Ground state of a quantum tree with four Dirichlet ends

The wires are BO, DO of length 2; AB, AC, EG, EH, AO of length 3; BD, CE, CF, DO of length 6. On each, the Hamiltonian is −d²/dx². At an end marked O, ψ = 0. At the vertices A to H, ψ is continuous and its outgoing slopes add up to zero. Bound the lowest level λ₁.

Bounds are rounded outwards (lower ones down, upper ones up), and the tabulated energies are rounded up. Gaps come from the printed bounds.

The total length is 43, and cutting AC, CE, CF, EG or EH would isolate a part from O, so rearrangement onto an interval with one free end gives λ₁ ≥ π²/7396 ≥ 0.00133.

The torsion function w solves −w″ = 1. Its vertex values, named after the vertices, obey Σ(own − neighbour's)/ℓ = Σℓ/2, summed over a vertex's wires, of lengths ℓ:

6A − 2B − 2C = 27
−2A + 6B − D = 33
−2A + 4C − E − F = 45
−B + 5D = 42
−C + 5E − 2G − 2H = 36
−C + F = 18
−2E + 2G = 9
−2E + 2H = 9

So (A, B, C, D, E, F, G, H) = (765, 378, 1701, 210, 2565, 1989, 2637, 2637)/16.

wire | ℓ | w, with x from the first end | maximum | ∫w | ∫w²
AB | 3 | 765/16 − 105x/16 − x²/2 | 765/16 at A | 3501/32 | 4137
AC | 3 | 765/16 + 21x − x²/2 | 1701/16 at C | 3735/16 | 19020
BD | 6 | 189/8 + 5x/4 − x²/2 | 781/32 at x = 5/4 | 513/4 | 2807
CE | 6 | 1701/16 + 12x − x²/2 | 2565/16 at E | 6543/8 | 112955
CF | 6 | 1701/16 + 6x − x²/2 | 1989/16 at F | 5679/8 | 84160
EG | 3 | 2565/16 + 3x − x²/2 | 2637/16 at G | 7839/16 | 80018
EH | 3 | 2565/16 + 3x − x²/2 | 2637/16 at H | 7839/16 | 80018
AO | 3 | 765/16 − 231x/16 − x²/2 | 765/16 at A | 2367/32 | 2396
BO | 2 | 189/8 − 173x/16 − x²/2 | 189/8 at B | 583/24 | 388
DO | 2 | 105/8 − 89x/16 − x²/2 | 105/8 at D | 331/24 | 124
DO | 6 | 105/8 + 13x/16 − x²/2 | 13.46 at x = 13/16 | 459/8 | 646

For a positive function, the least value of −w″/w is a lower bound (Barta), so λ₁ ≥ 1/max w ≥ 0.006067. As a trial state, w gives λ₁ ≤ ∫w/∫w² ≈ 3148/386669, at most 0.008142.

A bound on λ₂ comes from the trace of the Green function. Between vertices it is the inverse R of the conductance matrix, and 16R has the lower triangle

A: 29
B: 10 20
C: 29 10 77
D: 2 4 2 20
E: 29 10 77 2 173
F: 29 10 77 2 77 173
G: 29 10 77 2 173 77 221
H: 29 10 77 2 173 77 173 221

Setting ψ = 0 at all vertices lowers no level, and reduces Σ1/λₙ by T = Σℓ(Rᵤᵤ + Rᵤᵥ + Rᵥᵥ)/3 = (177 + 405 + 264 + 1962 + 1962 + 1701 + 1701 + 87 + 40 + 40 + 120)/48 = 8459/48. It leaves the lowest levels π²/36 and π²/36. So 1/λ₁ ≤ T + 36/π², or λ₁ ≥ 0.005559, and 1/λ₂ ≤ T + 72/π² − 1/0.008142, or λ₂ ≥ 0.0164.

With more digits, the energy of w is 3148.146/386669.1 ≈ 0.0081417, and its variance is 43/386669.1 − 0.0081417² ≈ 4.492×10⁻⁵. Temple's bound is 0.0081417 − 4.492×10⁻⁵/(0.0164 − 0.0081417), so λ₁ ≥ 0.002702, no better than Barta's 0.006067. Each further step solves −v″ = w and replaces w by v. The table gives its energy and variance, and Temple's bound both with λ₂ ≥ 0.0164 and with λ₂ ≥ 0.0379, which an exact count of levels proves.

step | upper | variance | lower, with 0.0164 | with 0.0379 | smaller gap/upper | time so far
1 | 0.008142 | 4.492×10⁻⁵ | 0.002702 | 0.006632 | 19% | <1 ms
2 | 0.007667 | 3.43×10⁻⁷ | 0.007627 | 0.007655 | 0.16% | 2 ms
3 | 0.007659898 | 6.6×10⁻⁹ | 0.00765914 | 0.00765967 | 0.0030% | 3 ms
4 | 0.00765971813 | 2.18×10⁻¹⁰ | 0.0076596931 | 0.0076597109 | 9.4×10⁻⁵% | 5 ms